Quantum energy of scalar vibrations on the Lieb lattice at T = 1/4

The infinite Lieb lattice has sites A, B and C in each cell (r₁,r₂). The bonds are A–B, A–B(−1,0), A–C, A–C(0,−1) and their translates, where a bare letter means cell 0. Each site has one displacement u, with mass 1. Bonds have energy ½κ(u − u′)², with κ = 1 on every bond. With ħ and Boltzmann's constant 1, bound W, the excess of the quantum over the classical mean energy per mode.

Bounds are rounded outwards (lower ones down, upper ones up), and the gaps between them come from the printed numbers.

W is the mean of g = T(y coth y − 1), y = 2√x, over the eigenvalues x = ω² of D, the matrix of force constants. As a sum of 2Tx/(x + ν²) over Matsubara frequencies ν, g(x) has derivatives of alternating sign. The absolute entries of D map the site weights (2, 1, 1) to (12, 6, 6), at most 6 times as much, so x ≤ 6.

Summing the squares in a row of Dᵏ gives the diagonal of D²ᵏ.
At A, D²: 4² + 4×1² = 20; D⁴: 20² + 4×6² + 4×1² = 548; D⁶: 104² + 4×33² + 4×10² + 12×1² = 15584; D⁸: 548² + 4×180² + 4×76² + 12×12² + 4×2² + 4×1² = 454756.
At B and C, D²: 2² + 2×1² = 6; D⁴: 3×6² + 6×1² = 114; D⁶: 2×33² + 24² + 6×8² + 6×1² = 3144; D⁸: 2×180² + 114² + 6×50² + 6×12² + 2×2² + 14×1² = 93682.

For k = 0, 1, …, the moments mₖ = ⟨xᵏ⟩ begin 1, 8/3, 32/3, 152/3, 776/3, 4088/3, 21872/3, 118112/3. The means of (6 − x)xᵏ begin 10/3, 16/3, 40/3, 136/3, 568/3, 2656/3.

A Gauss, Radau or Lobatto rule replaces the spectrum by a few weighted nodes with the same moments up to order K, fixing none, one or both ends of x's range as nodes. The others are the roots of a polynomial that is orthogonal under the weight which vanishes at those ends. The rule integrates a Hermite interpolant of g, whose remainder has one sign, so rules with a node at 0 give lower bounds and the others upper bounds.
K = 1: Lobatto gives (5/9) g(0) + (4/9) g(6), so W ≥ 0.433.
   Gauss gives g(8/3), so W ≤ 0.569.
K = 2: Radau gives (1/3) g(0) + (2/3) g(4), so W ≥ 0.500.
   Radau gives (25/33) g(8/5) + (8/33) g(6) ≈ 0.2959 + 0.2363, so W ≤ 0.533.
K = 3: Lobatto gives (1/5) g(0) + (64/105) g(5/2) + (4/21) g(6) ≈ 0 + 0.3312 + 0.1857, so W ≥ 0.5169.
   Gauss, from the roots of 4x² − 25x + 24, gives 0.6181 g((25 − √241)/8) + 0.3819 g((25 + √241)/8) ≈ 0.1906 + 0.3344, so W ≤ 0.5250.
K = 4: Radau, from the roots of x² − 7x + 9, gives (1/9) g(0) + 0.5677 g((7 − √13)/2) + 0.3212 g((7 + √13)/2) ≈ 0 + 0.2319 + 0.2896, so W ≥ 0.5215.
   Radau, from the roots of x² − 5x + 4, gives (8/15) g(1) + (1/3) g(4) + (2/15) g(6) ≈ 0.1433 + 0.2502 + 0.1300, so W ≤ 0.5235.
K = 5: Lobatto, from the roots of 3x² − 19x + 22, gives (1/11) g(0) + 0.54941 g((19 − √97)/6) + 0.27635 g((19 + √97)/6) + (1/12) g(6) ≈ 0 + 0.20679 + 0.23399 + 0.08124, so W ≥ 0.52202.
   Gauss, from the roots of 3x³ − 25x² + 52x − 24, gives 0.3241 g(0.6474) + 0.383212 g(2.29029) + 0.292675 g(5.39567) ≈ 0.060233 + 0.195534 + 0.266815, so W ≤ 0.52259.
K = 6: Radau, from the roots of x³ − 10x² + 29x − 23, gives (5/69) g(0) + 0.480223 g(1.30037) + 0.18023 g(3.2391) + 0.26708 g(5.4605) ≈ 0 + 0.15953 + 0.11737 + 0.24534, so W ≥ 0.52224.
   Radau, from the roots of 6x³ − 45x² + 79x − 28, gives 0.232554 g(0.474630) + 0.4433806 g(1.929416) + 0.26942065 g(5.0959541) + (10/183) g(6) ≈ 0.0328435 + 0.1994790 + 0.2368158 + 0.0532722, so W ≤ 0.52242.

Gaps are relative to the last row's midpoint, W ≈ 0.522, and K = 9 is skipped.
K | W ≥ | W ≤ | gap/W
6 | 0.52224 | 0.52242 | 0.034%
7 | 0.522336 | 0.522380 | 0.0084%
8 | 0.522358 | 0.522370 | 0.0023%
10 | 0.52236164 | 0.52236258 | 0.00018%
11 | 0.52236209 | 0.52236236 | 5.2×10⁻⁵%
These rules and 20 exact moments took 0.06 s. The Wigner–Kirkwood series begins 8/9 − 128/135 + 4864/2835 − 49664/14175 ≈ −1.847, with growing terms. At K = 8, knowing only x ≤ 12 gives W ≤ 0.522375, and having no ceiling W ≤ 0.522380, which multiply the gap by 1.4 and 1.8.

Taking diagonal elements on C alone, with moments 1, 2, 6, 24, 114, 588, …, bounds its kinetic energy per coordinate: 0.340546932 ≤ ⟨p²/2m⟩ ≤ 0.340547016, where classically it is 1/8.